Closed-walk bounds for the Γ-matrix Kitaev model on a modulated diamond lattice, K = (2, 1)

Spins 3/2, each with five anticommuting Hermitian matrices Γ that square to 1, sit on an infinite diamond lattice with a periodic pattern of couplings. Its 3D cell has eight sites (A1 to A4, B1 to B4), and B2(−1,0,0) is B2 shifted by (−1,0,0) cells. Each cell's 16 bonds form two symmetry classes:
class 1, K₁ = 2: A1–B1, A1–B2, A2–B1, A2–B2(−1,0,0), A3–B3, A3–B4(0,0,1), A4–B3(0,−1,−1), A4–B4 (making chains)
class 2, K₂ = 1: A1–B3(0,−1,0), A1–B4(1,0,1), A2–B3(−1,0,−1), A2–B4, A3–B1, A3–B2(−1,1,0), A4–B1(0,−1,0), A4–B2 (making chains)
A site uses a different Γ for each of its bonds in H = Σ K ΓᵢΓⱼ. Bound the ground-state energy per site, e, without assuming a flux sector.

Bounds are rounded outwards (lower ones down, upper ones up). Gaps come from the printed bounds.

Kitaev's mapping turns H into free Majorana fermions with conserved bond signs uᵢⱼ = −uⱼᵢ = ±1. For the best signs, e = −⟨|ε|⟩/2, averaged over the eigenvalues ε of Mᵢⱼ = iKuᵢⱼ. Row sums show |ε| ≤ 6. The moments μₙ = ⟨εⁿ⟩ count closed walks, and odd loops cancel against their reverses. Let w₁, w₂ be the mean product of iu around these loops, from −1 (π flux) to 1:
w₁: A1–B1–A2–B4–A4–B2, eight hexagons a cell
w₂: A1–B2–A4–B1(0,−1,0)–A3(0,−1,0)–B3(0,−1,0), eight hexagons a cell
With ΣK² = 10 at A1 and 10 at B1,
  μ₂ = 10
  μ₄ = 166
  μ₆ = 3220 + 192w₁ + 48w₂
  μ₈ = 67654 + 10752w₁ + 3072w₂ + 1056v
where −1 ≤ v ≤ 1 averages the 24 further loops a cell that 8 steps can trace.

Cauchy–Schwarz gives e ≥ −√μ₂/2 ≥ −1.5812. An even polynomial that touches t = |ε| from above at 2 and 5 uses more:
  5900 + 2211t² − 68t⁴ + t⁶ − 6860t = (t − 2)²(t − 5)²(59 + 14t + t²) ≥ 0.
Averaging gives 6860⟨|ε|⟩ ≤ 19942 + 192w₁ + 48w₂, which is at most 20182, at w₁ = 1 and w₂ = 1. So e ≥ −10091/6860 > −1.4710.

For a trial sector, take u = 1 along each bond as listed. Then w₁ = 1 and w₂ = 1, and this sector has μ₄ = 166 and μ₆ = 3460. Hölder's inequality gives e ≤ −√(μ₂³/μ₄)/2 ≤ −1.2272, and polynomials under |ε| of degree 8, 12 and 32 give −1.3531, −1.3843 and −1.4164. An uncertified band sum is −1.4225.

Any even polynomial above |ε| on [0, 6] bounds e from below once every loop is given its worst flux. A linear program picks one of each degree, and Sturm's theorem checks it. The last two columns describe the uncertified optimum, and like the gap they use the loop relations.
degree | loop types | e ≥ | with loop relations | relative gap to −1.4164 | touches at t | w₁, w₂
2 | 0 | −1.5812 | −1.5812 | 12% | 3.2 | –
4 | 0 | −1.5112 | −1.5112 | 6.7% | 2.7, 6.0 | –
6 | 2 | −1.4683 | −1.4683 | 3.7% | 2.2, 4.7 | 1, 1
8 | 9 | −1.4607 | −1.4549 | 2.7% | 1.9, 4.3, 6.0 | 1, 1
10 | 33 | −1.4543 | −1.4433 | 1.9% | 1.6, 3.6, 5.3 | 1, 1
12 | 149 | −1.4543 | −1.4376 | 1.5% | 1.4, 3.3, 5.0, 6.0 | 1, 1
The 3768 loop relations at degree 12 are among the linear inequalities that follow when two loops' signs fix that of a third.

The best lower bound is the table's entry for degree 12 with loop relations, from a separate polynomial that isn't printed. So −1.4376 ≤ e ≤ −1.4164. At degree 12 with the loop relations, w₁ ≤ −0.36 would force e ≥ −1.4160, so over 32% of those hexagons have zero flux. The 0.0212 between the bounds is too wide for this energy argument to fix the sign of w₁ or w₂.